Four electrons on a ring with a sideways force

Four electrons (ħ = m = 1) move in the continuum on a ring of circumference 16, with −8 ≤ x ≤ 8, in the potential v(x) = −0.2 cos(πx/8). They have the softened Coulomb repulsion w(r) = 1/√(r² + 0.0625) along the chord r = (16/π)|sin(πΔx/16)|. E is the lowest singlet without flux. What does a flux Φ of half a quantum do?

Bounds, including those on w and one-electron levels, are rounded outwards (lower ones down, upper ones up). Gaps come from the printed numbers.

The lowest one-electron levels are:
Φ | orbital | free wavenumber | energy to first order in v | certified at least
0 | 1 | 0 | 0 + 0 | −0.118
0 | 2, 3 | ±(1/8)π | 0.077 + 0 ± 0 | 0.037, 0.145
0 | 4, 5 | ±(1/4)π | 0.308 + 0 ± 0 | 0.321, 0.331
½ | 1, 2 | ±(1/16)π | 0.019 + 0 ± 0.100 | −0.118, 0.033
½ | 3, 4 | ±(3/16)π | 0.173 + 0 ± 0 | 0.177, 0.225
Dropping w gives E ≥ −2 × 0.118 + 2 × 0.037 = −0.162, and w ≥ w(16/π) ≥ 0.196 for each of six pairs raises that to 1.014.

A preliminary trial state gives E ≤ 2.11. Bazley's inequality w ≥ P[P(w + c)⁻¹P]⁻¹P − c holds for any projection P and shift c > 0. If P keeps the orbital products with energy under the cutoff 2.11 + 6c, all others stay at or above 2.11, and a finite matrix gives the bound. Projected singly, the pairs in the orbitals (1,1,2,2), even or odd under exchange, would trade means for harmonic means:
pair | number | ⟨w⟩ | 1/⟨1/(w + 0.05)⟩ − 0.05
(1,1) even | 1 | 0.981 | 0.544
(1,2) odd | 3 | 0.641 − 0.305 ≈ 0.336 | 0.292
(1,2) even | 1 | 0.641 + 0.305 ≈ 0.946 | 0.523
(2,2) even | 1 | 0.733 | 0.360
First order is about −0.162 + 0.981 + 3 × 0.336 + 0.946 + 0.733 ≈ 3.506. The cutoff 2.41 keeps 398 singlets and gives 2.060. The best trial state's main configurations in the first eight orbitals have these uncertified weights.
orbitals | energy | in that matrix's lowest state | in the best trial state
(1,2,2,3) | −0.118 + 2 × 0.037 + 0.145 = 0.101 | 0.2485 | 0.2332
(1,2,3,4) | −0.118 + 0.037 + 0.145 + 0.321 = 0.385 | 0.1371 | 0.1406
(1,2,2,5) | −0.118 + 2 × 0.037 + 0.331 = 0.287 | 0.1274 | 0.1261
(1,1,3,3) | −2 × 0.118 + 2 × 0.145 = 0.054 | 0.1308 | 0.1203
(1,3,3,5) | −0.118 + 2 × 0.145 + 0.331 = 0.503 | 0.0805 | 0.0853
(2,2,3,3) | 2 × 0.037 + 2 × 0.145 = 0.364 | 0.0570 | 0.0565
(1,2,4,5) | −0.118 + 0.037 + 0.321 + 0.331 = 0.571 | 0.0461 | 0.0513
all others | – | 0.1726 | 0.1867

Rayleigh–Ritz gives upper bounds, and gaps are relative to w's effect, 2.24.
c | cutoff | states | lower | upper | gap | time
0.05 | 2.41 | 398 | 2.060 | 2.077 | 0.76% | 0.19 s
0.3 | 3.91 | 1060 | 2.0663 | 2.0732 | 0.31% | 0.89 s
So 2.0663 ≤ E ≤ 2.0732. The trial state has ⟨Σw⟩ ≈ 1.74 and largest natural occupations 1.151, 1.151, 1.076, 0.290.

The same method encloses the other states.
state | bound without w | main orbitals and weight | lower | upper | minus E
lowest triplet at Φ = 0 | −0.054 | (1,1,2,3), 28% | 2.0505 | 2.0587 | [−0.0227, −0.0076]
lowest quintet at Φ = 0 | 0.385 | (1,2,3,4), 85% | 2.1595 | 2.1609 | [0.0863, 0.0946]
lowest singlet at Φ = ½ | −0.170 | (1,1,2,4), 33% | 2.0400 | 2.0488 | [−0.0332, −0.0175]
lowest triplet at Φ = ½ | −0.026 | (1,1,3,4), 26% | 2.0843 | 2.0915 | [0.0111, 0.0252]
lowest quintet at Φ = ½ | 0.317 | (1,2,3,4), 89% | 2.0840 | 2.0853 | [0.0108, 0.0190]
The flux lowers the ground state by between 0.0017 and 0.0187. The ground state is a triplet at Φ = 0 and a singlet at Φ = ½.

Other repulsions give:
w | ground state at Φ = 0 | at Φ = ½ | shift
0.1/√(r² + 0.0625) | singlet [0.1764, 0.1835] | singlet [0.1553, 0.1617] | [−0.0282, −0.0147]
0.25/√(r² + 0.0625) | triplet or singlet [0.583, 0.605] | singlet [0.542, 0.568] | [−0.063, −0.015]
0.5/√(r² + 0.0625) | triplet [1.111, 1.138] | singlet [1.093, 1.115] | [−0.045, 0.004]
1.5/√(r² + 0.0625) | triplet or singlet [2.9149, 2.9222] | singlet [2.9107, 2.9166] | [−0.0115, 0.0017]